An exciton in a square quantum well

An electron and a hole with m_h/m_e = 1.5 lie between hard walls at z = 0 and 1. With p their relative momentum in the plane and r their distance, H = ½p² − 0.3∂²/∂z_e² − 0.2∂²/∂z_h² − 1/r, in effective atomic units. In the continuum, enclose E, the lowest level with L_z = −1 that is even about the midplane, measured from ½π².

Bounds are rounded outwards (lower ones down, upper ones up), with the costs Δ rounded down, and θ and the lowest K up. Percentages come from the printed bounds, and the one after “at most” is rounded up.

With ρ the distance in the plane, 1/r ≤ 1/ρ gives the two-dimensional level n = 3/2, E ≥ −2/9.

Subband n is sin(nπz). The next six pairs of electron and hole subbands of even parity, (2, 2), (1, 3), (3, 1), (2, 4), (3, 3) and (1, 5), cost 3, 16/5, 24/5, 39/5, 8 and 48/5 times ½π² more than the lowest, or at least Δ = 14.8, 15.7, 23.6, 38.4, 39.4 and 47.3. Hydrogen's level n = 2 gives ⟨1/r⟩ ≤ √(2⟨K⟩)/2 for the whole kinetic energy K. The ratio of that bound to K's excess over the threshold falls as K grows. So in the higher subbands it is greatest at their lowest K, about 19.8, where it's √39.6/29.6 ≤ θ = 0.22. So 0.78Δ is left after the attraction. Let V(ρ) be the elements of 1/r from the lowest subband, with V₁ the diagonal one. Keeping that subband alone, the planar well of depth V₁ bounds E from above. Completing a square with each higher subband's remaining cost gives the deeper well W = V₁ + ΣV²/(0.78Δ), which bounds it from below. The table shows three of the V. Its W sums five, unrounded, and charges the rest of the variance to the sixth Δ.
ρ | 1/ρ | V₁ | V to (2, 2) | V to (1, 3) | V to (3, 1) | variance of 1/r | W | 0.98/ρ + 0.007
0.04 | 25.0 | 8.02 | 3.2 | −1.7 | −1.7 | 41 | 10.0 | 24.5
0.07 | 14.3 | 6.40 | 2.2 | −1.2 | −1.2 | 14 | 7.21 | 14.0
0.1 | 10.0 | 5.41 | 1.6 | −0.87 | −0.87 | 6.7 | 5.81 | 9.81
0.2 | 5.00 | 3.63 | 0.73 | −0.40 | −0.40 | 1.1 | 3.70 | 4.91
0.4 | 2.50 | 2.19 | 0.23 | −0.13 | −0.13 | 0.092 | 2.19 | 2.46
0.7 | 1.43 | 1.35 | 0.067 | −0.038 | −0.038 | 0.0075 | 1.35 | 1.41
1 | 1.00 | 0.971 | 0.027 | −0.015 | −0.015 | 0.0012 | 0.971 | 0.987
2 | 0.500 | 0.496 | 0.0038 | −0.0022 | −0.0022 | 2.5e-5 | 0.496 | 0.497
4 | 0.250 | 0.249 | 5.0e-4 | −2.9e-4 | −2.9e-4 | 4.3e-7 | 0.249 | 0.252
8 | 0.125 | 0.125 | 6.3e-5 | −3.7e-5 | −3.7e-5 | 6.9e-9 | 0.125 | 0.130
The last column is proved to exceed W, so E ≥ −0.007 − 0.98²/(2·1.5²) ≥ −0.221. The mean squared separation along z is 1·(1/6 − 1/π²) ≈ 0.0653, so far out V₁ ≈ 1/ρ − 0.0327/ρ³.

Fine staircases put V₁'s level between −0.214876 and −0.214814, so E ≤ −0.214814. All the V² add up to the variance of 1/r in the lowest subband, so W's sum can stop after a few terms, with the remainder charged to the next Δ:
terms | next Δ | lower | gap/binding | seconds
0 | 14.8 | −0.214977 | 0.076% | 0.6
1 | 15.7 | −0.214974 | 0.074% | 0.6
2 | 23.6 | −0.214964 | 0.070% | 0.7
3 | 38.4 | −0.214960 | 0.068% | 0.7
5 | 47.3 | −0.214960 | 0.068% | 0.7
So one subband misses at most 0.068% of the binding energy, which is taken at the upper bound. The staircases' own error is 42% of the last gap.

The one-subband state has ⟨ρ⟩ ≈ 3.11 and ⟨V₁⟩ ≈ 0.418, and ⟨V²⟩/Δ is 5.9e-4/14.8 ≈ 4.0e-5 for (2, 2), 1.8e-4/15.7 ≈ 1.1e-5 for (1, 3), 1.8e-4/23.6 ≈ 7.6e-6 for (3, 1), 1.7e-5/38.4 ≈ 4.4e-7 for (2, 4) and 8.3e-5/39.4 ≈ 2.1e-6 for (3, 3) (uncertified).

Scaling the width, with each E measured from its own subband:
width | θ | lower | upper | gap/binding
0.3 | 0.064 | −0.2213030 | −0.2212376 | 0.030%
0.6 | 0.13 | −0.2190255 | −0.2189490 | 0.035%
0.8 | 0.18 | −0.217090 | −0.216988 | 0.047%
1 | 0.22 | −0.214960 | −0.214814 | 0.068%
1.2 | 0.26 | −0.212722 | −0.212503 | 0.10%